Quantum energy of scalar vibrations on a three-dimensional net with coordination 6 and 8 at T = 1/10

The infinite net has sites A and B in each cell (r₁,r₂,r₃). The bonds are A–A(1,0,0), A–B, A–B(0,0,−1), A–B(1,−1,0), A–B(0,−1,−1), B–B(1,0,0), B–B(0,0,1) and their translates, where a bare letter means cell 0. Each site has one displacement u, with mass 1 on A and 4 on B. Bonds have energy ½κ(u − u′)², with κ = 1 on every bond. With ħ and Boltzmann's constant 1, bound W, the excess of the quantum over the classical mean energy per mode.

Bounds are rounded outwards (lower ones down, upper ones up), and the gaps between them come from the printed numbers.

W is the mean of g = T(y coth y − 1), y = 5√x, over the eigenvalues x = ω² of D, the matrix of force constants with each row divided by the mass of its site. As a sum of 2Tx/(x + ν²) over Matsubara frequencies ν, g(x) has derivatives of alternating sign. The absolute entries of D map the site weights (4, 1) to (36, 7), at most 9 times as much, so x ≤ 9.

Site A has four springs to mass 4 and two springs to mass 1, so Dᵢᵢ = 6 and (D²)ᵢᵢ = 6² + 4×1/4 + 2×1 = 39.
Site B has four springs to mass 4 and four springs to mass 1, so Dᵢᵢ = 2 and (D²)ᵢᵢ = 2² + 4×1/16 + 4×1/4 = 21/4.

For k = 0, 1, …, the moments mₖ = ⟨xᵏ⟩ begin 1, 4, 177/8, 2281/16, 126361/128, 1819639/256, 26855379/512, 403197089/1024. The means of (9 − x)xᵏ begin 5, 111/8, 905/16, 37871/128, 454859/256, 5898123/512.

A Gauss, Radau or Lobatto rule replaces the spectrum by a few weighted nodes with the same moments up to order K, fixing none, one or both ends of x's range as nodes. The others are the roots of a polynomial that is orthogonal under the weight which vanishes at those ends. The rule integrates a Hermite interpolant of g, whose remainder has one sign, so rules with a node at 0 give lower bounds and the others upper bounds.
K = 1: Lobatto gives (5/9) g(0) + (4/9) g(9), so W ≥ 0.622.
   Gauss gives g(4), so W ≤ 0.901.
K = 2: Radau gives (49/177) g(0) + (128/177) g(177/32), so W ≥ 0.778.
   Radau gives (200/249) g(111/40) + (49/249) g(9) ≈ 0.589 + 0.276, so W ≤ 0.865.
K = 3: Lobatto gives 0.1774 g(0) + 0.6913 g(905/222) + 0.1313 g(9) ≈ 0 + 0.6288 + 0.1838, so W ≥ 0.812.
   Gauss, from the roots of 392x² − 3460x + 5167, gives 0.5824 g(1.904) + 0.4176 g(6.922) ≈ 0.344 + 0.508, so W ≤ 0.852.
K = 4: Radau, from the roots of 82672x² − 813656x + 1554053, gives 0.082717 g(0) + 0.5690 g(2.593) + 0.34825 g(7.249) ≈ 0 + 0.401 + 0.434, so W ≥ 0.835.
   Radau, from the roots of 92464x² − 711200x + 927581, gives 0.5081 g(1.664) + 0.4281 g(6.027) + 0.06375 g(9) ≈ 0.277 + 0.483 + 0.089, so W ≤ 0.849.
K = 5: Lobatto, from the roots of x² − 8.74107x + 14.3099, gives 0.05303 g(0) + 0.52903 g(2.1815) + 0.37517 g(6.5595) + 0.04277 g(9) ≈ 0 + 0.33778 + 0.44292 + 0.05988, so W ≥ 0.8405.
   Gauss, from the roots of 2056752x³ − 27455200x² + 102325493x − 95071379, gives 0.4028 g(1.400) + 0.3390 g(4.341) + 0.2582 g(7.608) ≈ 0.1980 + 0.3193 + 0.3303, so W ≤ 0.8476.

Gaps are relative to the last row's midpoint, W ≈ 0.846, and some odd K are skipped.
K | W ≥ | W ≤ | gap/W
6 | 0.8440 | 0.8472 | 0.38%
7 | 0.8447 | 0.8467 | 0.24%
8 | 0.8454 | 0.8465 | 0.13%
10 | 0.84598 | 0.84633 | 0.041%
12 | 0.84611 | 0.84625 | 0.017%
14 | 0.846168 | 0.846221 | 0.0063%
16 | 0.846187 | 0.846209 | 0.0026%
These rules and 16 exact moments took 0.1 s. The Wigner–Kirkwood series begins with about 3.333 − 30.73 + 471.4 − 8161 ≈ −7717, with growing terms. At K = 8, knowing only x ≤ 18 gives W ≤ 0.8466, and having no ceiling W ≤ 0.8467, which multiply the gap by 1.1 and 1.2.

Taking diagonal elements on A alone, with moments 1, 6, 39, 2127/8, 30037/16, 1742727/128, …, bounds its kinetic energy per coordinate: 0.6036796 ≤ ⟨p²/2m⟩ ≤ 0.6036834, where classically it is 1/20.